Raising a lower bound with batches of operators: two C–H σ bonds and one lone pair of piperidine with its C6–H16 and C6–H17 bonds stretched to 2.00 Å

Piperidine (C₅H₁₁N, SMILES C1CCNCC1, with its heavy atoms numbered from the left), with its C6–H16 and C6–H17 bonds stretched from 1.09 to 2.00 Å. We keep 6 electrons in 5 atom-centred combinations of RHF/6-31G orbitals, and freeze the other 42. They are 1 = sp(C6→H16), 2 = s(H16), 3 = sp(C6→H17), 4 = s(H17), 5 = sp(N).

Let a_p and b_p remove an up and a down electron from orbital p, and E_pq = a_p†a_q + b_p†b_q. Then H = Σ h_pq E_pq + ½ Σ (pq|rs) (E_pq E_rs − δ_qr E_ps) is defined by these rounded integrals, with h_pq = h_qp and (pq|rs) = (qp|rs) = (rs|pq). Any others are set to zero. That can drop small repulsion integrals. With that and the rounding, this H is only a model of the active space. Energies are in millihartree.
h11 = −1782, h22 = −1468, h33 = −1791, h44 = −1407, h55 = −1806, h12 = −104, h13 = −68, h14 = −9, h15 = −4, h23 = −4, h24 = −5, h25 = 1, h34 = −95, h35 = −30, h45 = 3
(11|11) = 645, (11|22) = 311, (11|33) = 546, (11|44) = 246, (11|55) = 189, (22|22) = 629, (22|33) = 248, (22|44) = 163, (22|55) = 152, (33|33) = 653, (33|44) = 313, (33|55) = 183, (44|44) = 638, (44|55) = 122, (55|55) = 718
(12|12) = 9, (13|13) = 45, (34|34) = 8
(11|12) = −16, (11|13) = 16, (11|14) = 5, (11|24) = 2, (11|34) = −21, (11|35) = −4, (11|45) = 3, (22|12) = −7, (22|13) = 10, (22|14) = 4, (22|23) = −7, (22|34) = −3, (33|12) = −23, (33|13) = 14, (33|15) = −2, (33|23) = 5, (33|24) = 2, (33|34) = −15, (33|35) = −4, (33|45) = 3, (44|12) = −4, (44|13) = 7, (44|14) = −6, (44|23) = 4, (44|34) = −8, (44|35) = −2, (44|45) = 2, (55|13) = −8, (55|14) = 2, (55|15) = 4, (55|25) = 3, (55|34) = −3
(12|13) = 2, (12|34) = 2, (13|14) = −3, (13|23) = −3

E₀ is the lowest energy of this finite-basis H for 6 electrons with total spin 0. ⟨H⟩ is linear in the moments γ_pq = ⟨E_pq⟩ and Γ(pq|rs) = ⟨E_pq E_rs⟩ − δ_qr γ_ps, the spin-free one- and two-electron reduced density matrices (RDMs). As H is real, we can take the state to be real, with γ_pq = γ_qp and Γ(pq|rs) = Γ(rs|pq) = Γ(qp|sr). Minimizing ⟨H⟩ over all values of the moments that meet a chosen set of necessary conditions is a semidefinite program, and gives a lower bound (the variational 2-RDM method, or bootstrap).

Our operators are the excitations E_pq, the triplet excitations M_pq = √6 b_p†a_q, the singlet pairs S_pq = b_q a_p + b_p a_q, the triplet pairs T_pq = √6 a_q a_p, the hole pairs S† and T†, and c_p = √2 a_p and c†. The square roots only clear fractions. Averaging a state over all directions of its spin leaves γ and Γ unchanged, so we always do so, for trial states too. Then γ and Γ determine the averages of our operators' products.

The N-representability conditions that we impose are:
- Sum rules, two for the number of electrons and one for the total spin: Σ γ_pp = 6, Σ_r Γ(pq|rr) = 5γ_pq and Σ_r Γ(pr|rq) = −γ_pq.
- Box bounds: 0 ≤ γ_pp ≤ 2, 0 ≤ Γ(pp|qq) ≤ 4, and any other γ is within ±1 and Γ within ±2.
- ⟨A†A⟩ ≥ 0 for each single operator A above.
- The square O†O has ⟨O†O⟩ ≥ 0 for every real combination O of the operators in a chosen basis, so that their moment matrix ⟨A†B⟩ is positive semidefinite. It has a block for each type of operator, and the constant 1 counts as type E. Complete blocks give the P (S, T), Q (S†, T†) and G (E, M) conditions.

This H is small enough to diagonalize, so we do that first. To make a trial state, we take the main kets of the exact lowest state, and optimize and round their amplitudes. This trial state, which we don't normalize, gives an upper bound. In its kets, pq creates the singlet pair a_p†b_q† + a_q†b_p†, and pp creates a_p†b_p†.
ψ = 100|12 34 55⟩ + 66|22 34 55⟩ + 62|12 44 55⟩ + 47|11 34 55⟩ + 47|12 33 55⟩ + 39|22 33 55⟩ + 37|11 44 55⟩ + 31|22 44 55⟩ + 20|11 33 55⟩ − 14|24 33 55⟩ − 12|11 24 55⟩ + 9|23 44 55⟩ − 8|12 33 45⟩ + 8|13 24 55⟩ + 8|14 22 55⟩ + 7|12 35 44⟩ − 7|22 33 45⟩ − 5|11 23 55⟩ − 5|14 33 55⟩ + 5|22 35 44⟩ + 4|11 35 44⟩ + 4|13 44 55⟩ − 3|11 33 45⟩ + 3|13 22 55⟩
Its energy is U ≈ −6555.976, and its correlation energy, counted from the determinant of its most occupied natural orbitals, is 93. The orbitals hold 0.92, 1.08, 0.95, 1.06 and 1.99 electrons. By the gap we mean U minus the lower bound, and by a gain or loss a rise or fall of the lower bound. We also solve with complete blocks beforehand, and use that bound and E₀ to judge our progress and decide when to stop.

We start with these operators in the basis:
Complete blocks: M
The bound is then −6741.8.

For a large molecule, one solve for each operator is too slow, so here we add batches of up to 5. A candidate is an operator or small group that would give its block a negative eigenvalue at the minimizer, and its square is that of the lowest eigenvector. In each round we shortlist up to 80 candidates, by cheap estimates that use ψ. Choices are made before rounding, and ties or very near ties are broken arbitrarily. Gains, losses and computed bounds follow from the rounded gaps, so a very small gain or loss shows as zero. Moments, matrix entries, weights and other diagnostics are each rounded from unrounded values, so they can disagree in the last digits, or show as zero when small. Numbers are computed in floating point unless they are called proved. Proved bounds are rounded outwards, and the windows between them come from the printed numbers, as do percentages. By the minimizer we mean the optimal moments, taken near their analytic centre if they aren't unique.

If a square averages to −v at the minimizer, forcing it up to zero should raise the bound by about kv²/2, where k is its stiffness. A new operator often gains more than that, since it allows other squares too. One extra solve gives the stiffness of every square: 1/k = gᵀ(∇²Φ)⁻¹g, where g is the gradient of that average with respect to the independent moments, and Φ = −μ Σ log det is the interior-point solver's barrier, summed over the blocks and scalar inequalities, at the central path's point with μ = gap/200.

Candidates can overlap, if they push the minimizer the same way. With C_ij = g_iᵀ(∇²Φ)⁻¹g_j, the overlap of two is C_ij/√(C_ii C_jj), and a batch's joint estimate is the maximum of w·v − wᵀCw/2 over weights w ≥ 0. We fill batches in several ways: by violation per operator, by estimate per operator, by whatever adds most to the joint estimate per operator, and by estimate within each of the two most promising blocks, if that gives a full batch that is new. To offset the factors √6, we divide the violations in blocks M, T and T† by 3 before comparing them. We then solve again for each batch and keep the best. The gains of single candidates and pairs are shown only for comparison, and the pairs are mostly those with the lowest and highest overlaps.

The dual solution is a certificate: it writes ⟨H⟩ as the bound plus nonnegative terms, such as weighted squares. A term's slack is its value in ψ, so the slacks add up to the gap and show where the bound, or ψ, falls short. In a tight certificate, an operator's square can therefore have a large weight only if the operator nearly annihilates ψ. A certificate's split into squares isn't unique, so squares that we quote in different places can come from different splits.

Round 1. The gap is 185.8.
The candidates in any of the batches:
add | lowest eigenvector of the enlarged matrix | eigenvalue −v | eigenvector's square in ψ | k | kv²/2 | gain
E11, E44 | 0.7 E44 − 0.7 E11 | −0.62 | 0.24 | 480 | 92 | 63.5
E22, E33 | 0.7 E22 − 0.7 E33 | −0.62 | 0.24 | 510 | 98 | 65.1
S34†, S44† | 0.9 S44† + 0.4 S34† | −0.29 | 0.020 | 1100 | 46 | 36.0
Some pairs of them:
one | other | overlap | gain from both
E11, E44 | E22, E33 | 0.77 | 72.7
E11, E44 | S34†, S44† | −0.15 | 90.2
E22, E33 | S34†, S44† | −0.19 | 98.5
The batches:
filled by | candidates | sum of estimates | joint estimate | gain
most violated | E11, E44; E22, E33 | 190 | 109 | 72.7
highest estimates | E22, E33; E11, E44 | 190 | 109 | 72.7
best joint estimate | E22, E33; S34†, S44† | 144 | 176 | 98.5
We keep E22, E33, S34† and S44†. To see why E33 and E22 go together, note that E33|12 34 55⟩ = E22|12 34 55⟩. So this ket of ψ is annihilated by E33 − E22. Its square averages to 0.48 in ψ, against 1.2 for E33 alone. The new certificate has E22 in the square of E22 − 0.98 E33, with weight 70.

Round 2. The gap is 87.3.
Terms with most slack, taking at most one from each block: the square of E22 − 0.98 E33 with weight 70 has 33; the square of M14 − 0.71 M41 − 0.69 M33 + 0.67 M42 + … with weight 19 has 15; the square of S22† with weight 25 has 9.
The off-diagonal moments that lower the minimizer's energy most, relative to ψ, are Γ(13|13) = −0.22 (0.01 in ψ; coefficient 45 in ⟨H⟩, counting every term with this moment) and Γ(12|33) = 0.87 (0.82 in ψ; coefficient −46 in ⟨H⟩).
The candidates in any of the batches:
add | eigenvector | −v | in ψ | k | kv²/2 | gain
1 | 0.8 E22 − 0.5 E33 − 0.4 | −0.033 | 0.20 | 12000 | 6.5 | 5.1
E12 | 0.7 E33 − 0.6 E22 − 0.2 E12 | −0.069 | 0.18 | 2800 | 6.7 | 7.2
E21 | 0.8 E22 − 0.6 E33 − 0.2 E21 | −0.055 | 0.12 | 1800 | 2.7 | 4.7
E34 | 0.8 E33 − 0.6 E22 − 0.2 E34 | −0.047 | 0.15 | 5700 | 6.3 | 5.7
E43 | 0.7 E22 − 0.6 E33 − 0.2 E43 | −0.056 | 0.16 | 4000 | 6.3 | 6.4
E55 | 0.8 E22 − 0.5 E33 − 0.2 E55 | −0.034 | 0.22 | 4900 | 2.8 | 4.2
S34, S44 | 0.9 S44 − 0.4 S34 | −0.38 | 0.040 | 320 | 23 | 22.6
S12†, S22† | 0.9 S22† + 0.3 S12† + 0.3 S44† + 0.1 S34† | −0.32 | 0.024 | 410 | 21 | 20.2
Some pairs of them:
one | other | overlap | gain from both
1 | E55 | 0.81 | 5.3
E12 | E21 | −0.76 | 13.6
E21 | E43 | 0.45 | 7.8
E34 | S34, S44 | −0.04 | 29.1
The batches:
filled by | candidates | sum of estimates | joint estimate | gain
most violated | S34, S44; S12†, S22†; E12 | 50.7 | 40 | 35.8
highest estimates | S34, S44; S12†, S22†; E12 | 50.7 | 40 | 35.8
best joint estimate | S34, S44; E43; E34; E21 | 38.3 | 84 | 44.0
block E only | E12; 1; E43; E34; E55 | 28.6 | 31 | 29.7
We keep E21, E34, E43, S34 and S44.

Round 3. The gap is 43.3.
Terms with most slack: the square of E22 − 0.94 E33 + 0.24 E34 − 0.21 E21 + … with weight 87 has 11; the square of M23 + 0.97 M13 + 0.71 M33 + 0.68 M22 + … with weight 17 has 9.
Off the diagonal, the energy is lowered most by Γ(13|13) = −0.23 (0.01 in ψ; coefficient 45 in ⟨H⟩), Γ(13|31) = −0.58 (−0.48 in ψ; coefficient 45 in ⟨H⟩) and γ35 = 0.17 (0.10 in ψ; coefficient −60 in ⟨H⟩).
The candidates in any of the batches:
add | eigenvector | −v | in ψ | k | kv²/2 | gain
1 | 0.7 E22 − 0.3 E21 − 0.2 E33 − 0.6 + … | −0.056 | 0.052 | 2200 | 3.4 | 3.7
E11 | 0.6 E22 − 0.5 E11 − 0.4 E21 + 0.2 E43 + … | −0.089 | 0.13 | 160 | 0.6 | 1.8
E12 | 0.7 E33 − 0.6 E22 − 0.2 E12 + 0.2 E43 + … | −0.042 | 0.048 | 2700 | 2.4 | 4.7
E44 | 0.7 E22 − 0.5 E44 − 0.3 E21 − 0.2 E33 + … | −0.15 | 0.055 | 210 | 2.4 | 1.8
E55 | 0.8 E22 − 0.4 E55 − 0.3 E21 + 0.2 E43 + … | −0.064 | 0.067 | 540 | 1.1 | 1.7
S11, S12, S33 | 0.7 S11 + 0.5 S33 − 0.3 S34 − 0.3 S12 + … | −0.38 | 0.058 | 140 | 10 | 6.6
S11, S33 | 0.6 S11 + 0.5 S33 − 0.4 S34 + 0.4 S44 | −0.26 | 0.18 | 92 | 3.1 | 3.3
S22 | 0.8 S44 − 0.5 S34 + 0.3 S22 | −0.037 | 0.082 | 320 | 0.2 | 0.7
S45 | 0.8 S44 − 0.5 S34 + 0.2 S45 | −0.033 | 0.023 | 510 | 0.3 | 0.8
S12†, S22† | 0.8 S22† + 0.4 S44† + 0.3 S12† + 0.2 S34† | −0.33 | 0.029 | 130 | 7.1 | 8.0
S22† | 0.7 S22† + 0.7 S44† + 0.3 S34† | −0.18 | 0.19 | 76 | 1.2 | 1.2
Some pairs of them:
one | other | overlap | gain from both
1 | E11 | 0.72 | 9.0
1 | E55 | 0.88 | 4.1
E11 | S11, S12, S33 | 0.36 | 7.4
E12 | E44 | −0.36 | 8.7
The batches:
filled by | candidates | sum of estimates | joint estimate | gain
most violated | S22†; E44; S11, S33; E11 | 7.3 | 5.7 | 16.2
highest estimates | S12†, S22†; 1; E12; E44 | 15.3 | 14 | 21.2
best joint estimate | S12†, S22†; E12; E44; 1 | 15.3 | 14 | 21.2
block S only | S11, S12, S33; S45; S22 | 10.5 | 11 | 8.2
block E only | 1; E12; E44; E55; E11 | 9.9 | 11 | 23.0
We keep the constant, E11, E12, E44 and E55. The operator E12 − 1.1 E11 takes an electron from the antibonding combination of s(H16) and sp(C6→H16), φ2 − 1.1φ1 (where φ_p is orbital p), which holds only 0.14 electrons. So its square averages to only 0.45 in ψ, against 1.8 for E12 alone. The new certificate has E12 in the square of E22 − 0.48 E33 + 0.29 E12 − 0.2 E11 − 0.47 + …, with weight 163, and its cross terms with E12 supply −64 of the coefficient −208 of γ12 in ⟨H⟩.

Round 4. The gap is 20.34.
Terms with most slack: the square of M13 − 0.94 M31 + 0.9 M33 + 0.63 M22 + … with weight 8.6 has 5; the square of E22 − 0.75 E44 + 0.29 E11 − 0.3 + … with weight 159 has 2.4.
Off the diagonal, the energy is lowered most by Γ(13|13) = −0.22 (0.01 in ψ; coefficient 45 in ⟨H⟩), γ13 = 0.19 (0.12 in ψ; coefficient −136 in ⟨H⟩) and Γ(13|31) = −0.60 (−0.48 in ψ; coefficient 45 in ⟨H⟩).
The candidates in any of the batches:
add | eigenvector | −v | in ψ | k | kv²/2 | gain
E13 | 0.6 E33 − 0.5 E11 + 0.3 E44 + 0.3 E13 + … | −0.021 | 0.028 | 1400 | 0.31 | 0.50
E13, E24 | 0.7 E24 + 0.7 E13 + 0.1 E22 + 0.09 E33 + … | −0.13 | 0.074 | 320 | 2.7 | 3.55
E23 | 0.8 E22 − 0.4 E44 − 0.3 E33 + 0.1 E23 + … | −0.0073 | 0.0071 | 6000 | 0.16 | 0.49
E31, E42 | 0.7 E31 + 0.6 E42 + 0.2 E11 + 0.1 E22 + … | −0.13 | 0.065 | 280 | 2.4 | 4.21
E35 | 0.6 E44 + 0.5 E33 − 0.4 E22 − 0.1 E35 + … | −0.0074 | 0.0088 | 12000 | 0.33 | 0.63
S11, S12, S33 | 0.7 S11 + 0.6 S33 − 0.3 S34 + 0.3 S44 + … | −0.38 | 0.071 | 120 | 8.7 | 5.08
S11, S33 | 0.6 S33 + 0.6 S11 − 0.4 S34 + 0.3 S44 | −0.30 | 0.16 | 99 | 4.5 | 4.12
S13 | 0.8 S44 − 0.5 S34 + 0.3 S13 | −0.0043 | 0.037 | 790 | 0.01 | 0.01
S22 | 0.8 S44 − 0.5 S34 + 0.4 S22 | −0.10 | 0.12 | 68 | 0.34 | 0.40
S11† | 0.9 S44† + 0.4 S34† + 0.3 S11† | −0.092 | 0.081 | 290 | 1.2 | 1.41
S22† | 0.8 S44† + 0.5 S22† + 0.3 S34† | −0.21 | 0.11 | 42 | 0.93 | 1.12
Some pairs of them:
one | other | overlap | gain from both
E13, E24 | E31, E42 | 0.82 | 7.41
E23 | S11, S12, S33 | −0.32 | 6.68
E31, E42 | S22 | 0.20 | 4.55
S22 | S22† | 0.84 | 1.12
The batches:
filled by | candidates | sum of estimates | joint estimate | gain
most violated | S22†; S11, S33; S22; S11† | 6.97 | 4.5 | 4.44
highest estimates | S11, S12, S33; E13, E24 | 11.4 | 10 | 7.86
best joint estimate | S11, S12, S33; E23; E13 | 9.17 | 13 | 7.55
block S only | S11, S12, S33; S22; S13 | 9.05 | 9.2 | 6.75
block E only | E13, E24; E31, E42; E35 | 5.43 | 2.9 | 7.78
We keep E13, E24, S11, S12 and S33.

Round 5. The gap is 12.48.
The candidates in any of the batches:
add | eigenvector | −v | in ψ | k | kv²/2 | gain
E14 | 0.7 E44 − 0.4 E22 − 0.3 E43 + 0.2 E14 + … | −0.015 | 0.013 | 2600 | 0.29 | 0.71
E23 | 0.5 E22 + 0.4 E23 − 0.4 E21 − 0.4 E11 + … | −0.028 | 0.024 | 1100 | 0.43 | 0.77
E31 | 0.6 E11 − 0.5 E33 − 0.4 E44 + 0.3 E31 + … | −0.052 | 0.023 | 1200 | 1.6 | 2.96
E32 | 0.6 E33 − 0.5 E22 − 0.5 E11 − 0.2 E32 + … | −0.020 | 0.017 | 2000 | 0.40 | 0.80
E35 | 0.5 E55 − 0.5 E33 − 0.4 E44 + 0.1 E35 + … | −0.0072 | 0.019 | 10000 | 0.26 | 0.44
E41 | 0.6 E11 − 0.6 E33 − 0.3 E44 − 0.2 E41 + … | −0.019 | 0.013 | 3000 | 0.54 | 0.93
S13 | 0.6 S33 + 0.6 S11 − 0.4 S13 − 0.2 S12 + … | −0.068 | 0.041 | 670 | 1.5 | 1.47
S14 | 0.7 S11 + 0.5 S33 − 0.3 S44 − 0.3 S14 + … | −0.051 | 0.038 | 610 | 0.79 | 0.78
S22 | 0.6 S44 + 0.6 S22 − 0.4 S34 − 0.3 S12 + … | −0.070 | 0.019 | 76 | 0.19 | 0.21
S23 | 0.7 S11 + 0.5 S33 − 0.3 S23 − 0.3 S12 + … | −0.053 | 0.043 | 660 | 0.93 | 1.12
S11† | 0.9 S44† + 0.4 S34† + 0.1 S11† | −0.016 | 0.017 | 1700 | 0.22 | 0.41
S11†, S12†, S13†, S33† | 0.6 S11† + 0.5 S33† + 0.3 S12† + 0.3 S34† + … | −0.16 | 0.017 | 270 | 3.5 | 2.84
S12†, S22† | 0.7 S22† + 0.6 S44† + 0.3 S34† + 0.3 S12† | −0.12 | 0.011 | 43 | 0.31 | 0.44
S22† | 0.8 S44† + 0.4 S34† + 0.4 S22† | −0.062 | 0.054 | 84 | 0.16 | 0.36
Some pairs of them:
one | other | overlap | gain from both
E41 | S12†, S22† | 0.18 | 1.42
S13 | S14 | 0.80 | 1.83
S13 | S23 | 0.75 | 1.56
S14 | S11† | −0.37 | 1.41
The batches:
filled by | candidates | sum of estimates | joint estimate | gain
most violated | S22; S13; S12†, S22†; S23 | 2.93 | 2.0 | 1.93
highest estimates | E31; S13; S23; S14; E41 | 5.36 | 2.5 | 4.80
best joint estimate | E31; S13; S11†; E35; E23 | 4.01 | 4.1 | 5.43
block S† only | S11†, S12†, S13†, S33†; S22† | 3.66 | 3.5 | 3.02
block E only | E31; E41; E23; E32; E14 | 3.26 | 2.1 | 4.88
We keep E23, E31, E35, S13 and S11†.

Round 6. The gap is 7.05.
Terms with most slack: the square of E33 + 0.96 E11 + 0.29 E21 − 1.65 + … with weight 130 has 1.6; the square of M23 + 0.7 M13 − 0.64 M24 − 0.58 M52 + … with weight 6.2 has 1.0.
Off the diagonal, the energy is lowered most by Γ(13|31) = −0.56 (−0.48 in ψ; coefficient 45 in ⟨H⟩), Γ(13|13) = −0.05 (0.01 in ψ; coefficient 45 in ⟨H⟩) and γ35 = 0.109 (0.097 in ψ; coefficient −60 in ⟨H⟩).
The candidates in any of the batches:
add | eigenvector | −v | in ψ | k | kv²/2 | gain
E14 | 0.5 E23 − 0.5 E24 + 0.4 E13 − 0.3 E14 + … | −0.010 | 0.035 | 980 | 0.05 | 0.16
E15 | 0.6 E13 + 0.6 E24 + 0.3 E33 − 0.08 E15 + … | −0.0065 | 0.051 | 3600 | 0.08 | 0.18
E25 | 0.6 E24 + 0.6 E13 + 0.3 E33 + 0.1 E25 + … | −0.0082 | 0.054 | 2900 | 0.10 | 0.22
E32 | 0.5 E24 − 0.5 E31 − 0.4 E11 + 0.3 E32 + … | −0.020 | 0.053 | 300 | 0.06 | 0.47
E42 | 0.6 E31 + 0.5 E42 − 0.4 E24 + 0.3 E11 + … | −0.047 | 0.043 | 260 | 0.29 | 1.03
S22 | 0.6 S22 − 0.5 S33 + 0.4 S44 − 0.3 S11 + … | −0.047 | 0.019 | 54 | 0.06 | 0.10
S35 | 0.7 S33 + 0.5 S11 − 0.3 S13 − 0.1 S35 + … | −0.0085 | 0.018 | 3500 | 0.13 | 0.20
S12†, S13†, S33† | 0.6 S33† + 0.6 S11† + 0.4 S12† + 0.3 S34† + … | −0.12 | 0.010 | 140 | 1.0 | 0.74
S15† | 0.8 S44† + 0.5 S15† + 0.4 S34† + 0.09 S11† | −0.0031 | 0.0080 | 680 | <0.01 | 0.01
S24† | 0.9 S44† + 0.4 S34† + 0.1 S11† − 0.06 S24† | −0.0010 | 0.0093 | 19000 | 0.01 | 0.03
Some pairs of them:
one | other | overlap | gain from both
E15 | E25 | 0.87 | 0.23
E32 | S22 | 0.87 | 0.51
E32 | S12†, S13†, S33† | 0.52 | 0.95
S22 | S15† | 0.00 | 0.11
The batches:
filled by | candidates | sum of estimates | joint estimate | gain
most violated | S22; E42; S12†, S13†, S33† | 1.35 | 1.0 | 1.58
highest estimates | S12†, S13†, S33†; E42; S35 | 1.42 | 1.0 | 1.50
best joint estimate | S12†, S13†, S33†; S35; E42 | 1.42 | 1.0 | 1.50
block S† only | S12†, S13†, S33†; S24†; S15† | 1.01 | 0.94 | 0.84
block E only | E42; E25; E15; E32; E14 | 0.58 | 0.29 | 1.62
We keep E14, E15, E25, E32 and E42.

Round 7. The gap is 5.43.
Slack in each block or other part of the certificate, leaving out any that rounds to zero: E 2.8, M 1.8, S 0.5, S† 0.3.
The candidates in any of the batches:
add | eigenvector | −v | in ψ | k | kv²/2 | gain
E41 | 0.6 E24 + 0.5 E31 + 0.4 E41 − 0.3 E23 + … | −0.015 | 0.025 | 200 | 0.02 | 0.07
E52 | 0.8 E52 + 0.4 E31 + 0.3 E42 + 0.2 E24 + … | −0.012 | 0.022 | 530 | 0.04 | 0.09
E54 | 0.7 E54 − 0.5 E22 + 0.2 E33 + 0.2 E21 + … | −0.0082 | 0.0023 | 600 | 0.02 | 0.03
S14 | 0.6 S11 + 0.5 S33 − 0.4 S13 + 0.1 S14 + … | −0.0015 | 0.014 | 14000 | 0.02 | 0.03
S14, S22, S23, S24 | 0.7 S13 − 0.4 S23 − 0.3 S14 − 0.3 S22 + … | −0.020 | 0.013 | 990 | 0.20 | 0.45
S22 | 0.6 S33 + 0.5 S22 − 0.4 S34 − 0.4 S12 + … | −0.010 | 0.014 | 160 | 0.01 | 0.03
S23 | 0.6 S11 − 0.5 S13 + 0.5 S33 + 0.2 S23 + … | −0.0033 | 0.014 | 11000 | 0.06 | 0.08
S24 | 0.6 S11 + 0.5 S33 − 0.4 S13 + 0.1 S24 + … | −0.0033 | 0.014 | 7700 | 0.04 | 0.06
S35 | 0.6 S11 + 0.6 S33 − 0.3 S44 − 0.1 S35 + … | −0.0074 | 0.010 | 3100 | 0.08 | 0.13
S45 | 0.6 S11 − 0.5 S44 + 0.5 S33 − 0.09 S45 + … | −0.0062 | 0.010 | 3100 | 0.06 | 0.09
S12† | 0.7 S44† + 0.5 S11† + 0.4 S12† + 0.3 S34† | −0.047 | 0.011 | 120 | 0.13 | 0.17
S23† | 0.9 S44† + 0.4 S34† + 0.1 S11† + 0.03 S23† | −0.00049 | 0.010 | 32000 | <0.01 | 0.02
S24† | 0.9 S44† + 0.4 S34† + 0.1 S11† − 0.05 S24† | −0.00074 | 0.0095 | 26000 | 0.01 | 0.02
S33† | 0.8 S44† + 0.6 S34† + 0.3 S33† + 0.1 S11† | −0.0052 | 0.013 | 3900 | 0.05 | 0.11
S45† | 0.7 S45† + 0.6 S44† + 0.4 S34† + 0.08 S11† | −0.0051 | 0.0060 | 880 | 0.01 | 0.02
Some pairs of them:
one | other | overlap | gain from both
E41 | S22 | −0.41 | 0.12
S35 | S45 | 0.80 | 0.14
S35 | S24† | −0.03 | 0.15
S23† | S24† | 0.84 | 0.02
The batches:
filled by | candidates | sum of estimates | joint estimate | gain
most violated | S12†; E41; E52; S22; E54 | 0.22 | 0.25 | 0.50
highest estimates | S12†; S35; S45; S23; S33† | 0.38 | 0.30 | 0.46
best joint estimate | S12†; S14, S22, S23, S24 | 0.33 | 0.50 | 0.60
block S† only | S12†; S33†; S45†; S24†; S23† | 0.20 | 0.18 | 0.32
block S only | S35; S45; S23; S24; S14 | 0.26 | 0.15 | 0.51
We keep S14, S22, S23, S24 and S12†. Note that S22|22 34 55⟩ = S12|12 34 55⟩. These kets have amplitudes 66 and 100 in ψ, so they cancel in S22 − 0.66 S12. Its square averages to 0.014 in ψ, against 0.67 for S22 alone. The new certificate has S22 in the square of S13 − 0.67 S23 − 0.64 S14 − 0.39 S22 + 0.2 S12 + …, with weight 7.3, and its cross terms with S22 supply −2.3 of the coefficient −14 of Γ(12|22) in ⟨H⟩.

Round 8. The gap is 4.83.
Terms with most slack: the square of E33 + 0.92 E11 + 0.27 E21 − 1.59 + … with weight 144 has 1.3; the square of M33 + 0.59 M44 + 0.39 M43 − 0.38 M34 + … with weight 43 has 0.6; the square of S11 − 0.87 S13 + 0.72 S33 − 0.44 S12 + … with weight 17 has 0.5.
Off the diagonal, the energy is lowered most by Γ(13|13) = −0.03 (0.01 in ψ; coefficient 45 in ⟨H⟩), Γ(13|31) = −0.509 (−0.484 in ψ; coefficient 45 in ⟨H⟩) and γ35 = 0.109 (0.097 in ψ; coefficient −60 in ⟨H⟩).
The candidates in any of the batches:
add | eigenvector | −v | in ψ | k | kv²/2 | gain
E41 | 0.4 E24 − 0.4 E23 + 0.4 E41 − 0.4 E42 + … | −0.024 | 0.014 | 360 | 0.10 | 0.19
S35 | 0.7 S33 + 0.5 S11 − 0.4 S44 − 0.1 S35 + … | −0.010 | 0.015 | 2900 | 0.15 | 0.15
S13†, S33† | 0.6 S11† + 0.6 S33† + 0.4 S12† + 0.3 S34† + … | −0.051 | 0.010 | 180 | 0.23 | 0.24
S22† | 0.7 S22† − 0.5 S44† + 0.4 S12† − 0.3 S34† + … | −0.016 | 0.0050 | 58 | 0.01 | 0.08
S45† | 0.7 S45† + 0.6 S44† + 0.4 S34† + 0.2 S11† + … | −0.0074 | 0.0041 | 620 | 0.02 | 0.02
S55† | 0.7 S55† + 0.6 S44† + 0.3 S34† + 0.2 S11† + … | −0.0027 | 0.0034 | 200 | <0.01 | 0.00
T12†, T34† | 0.7 T12† + 0.7 T34† | −0.094 | 0.014 | 77 | 0.34 | 0.25
Some pairs of them:
one | other | overlap | gain from both
E41 | S13†, S33† | −0.71 | 0.76
E41 | T12†, T34† | 0.94 | 0.37
S13†, S33† | S22† | 0.44 | 0.39
S45† | T12†, T34† | 0.03 | 0.27
The batches:
filled by | candidates | sum of estimates | joint estimate | gain
most violated | S13†, S33†; E41; T12†, T34† | 0.67 | 1.7 | 0.96
highest estimates | T12†, T34†; S35; S13†, S33† | 0.72 | 1.8 | 1.07
best joint estimate | T12†, T34†; S13†, S33†; S35 | 0.72 | 1.8 | 1.07
block S† only | S13†, S33†; S45†; S22†; S55† | 0.26 | 0.25 | 0.41
We keep S35, S13†, S33†, T12† and T34†.

With 39 operators added, the bound is −6559.74 and the gap is 3.76. We stop here to keep the program small.

To judge what completing one block would gain, we can add up kv²/2 over the negative eigenvectors that it would have at the last minimizer:
block | lowest eigenvalue | Σ kv²/2 | gain
E | −0.016 | 0.15 | 0.53
S | −0.0030 | 0.02 | 0.05
S† | −0.081 | 0.18 | 0.50
T | −0.0031 | 0.01 | 0.02
T† | −0.039 | 0.04 | 0.40
Completing every block, which gives all of P, Q and G, would leave a gap of 2.936. Adding the T1 and T2 conditions as well, ⟨O†O + OO†⟩ ≥ 0 for every cubic O, would leave 0.378.

Call an orbital full if it holds over 1.5 electrons in ψ, empty if under 0.5, and otherwise half-full. This is what the bound loses when a whole class of operators is taken out of the basis, leaving aside the constant and any linear operators:
block | takes electrons from | puts them into | operators | loss
E | half-full | half-full | 15 | 106.8
E | full | half-full | 3 | 0.48
E | full | full | 1 | 0.00
M | half-full | half-full | 16 | 29.5
M | full | half-full | 4 | 0.68
M | half-full | full | 4 | 17.95
M | full | full | 1 | 0.00
S | half-full, half-full | – | 10 | 2.96
S | full, half-full | – | 1 | 0.11
S† | – | half-full, half-full | 6 | 1.35
T† | – | half-full, half-full | 2 | 0.69

The sum-of-squares certificate for the conditions that we chose, rounded to rational numbers and verified in exact arithmetic, proves E₀ ≥ −6559.74. These are some of its main squares:
weight | operator | slack
242 | E22 + 0.29 E11 − 0.26 E21 − 1.43 + … | 0.34
236 | E33 + 0.56 E11 + 0.39 E44 − 1.87 + … | 0.66
195 | E44 − 0.3 E43 + 0.25 E34 − 0.87 + … | 0.62
77 | E11 + 0.32 E21 + 0.31 E31 − 0.95 + … | 0.37
39 | M33 + 0.52 M44 − 0.48 M34 + 0.42 M11 + … | 0.34
25 | M21 + 0.4 M11 − 0.36 M12 − 0.31 M22 + … | 0.13
The sum E11 + E22 counts the electrons in sp(C6→H16) and s(H16) together, and that number fluctuates much less than its parts: its variance is 0.016 in ψ, against 0.26 for E11 alone.

With the trial state, we have proved −6559.74 ≤ E₀ ≤ −6555.97, a window of 3.77, or 4.1% of ψ's correlation energy. Our earlier diagonalization gave E₀ ≈ −6556.26, so the lower bound is off by 3.48 and the upper by 0.29.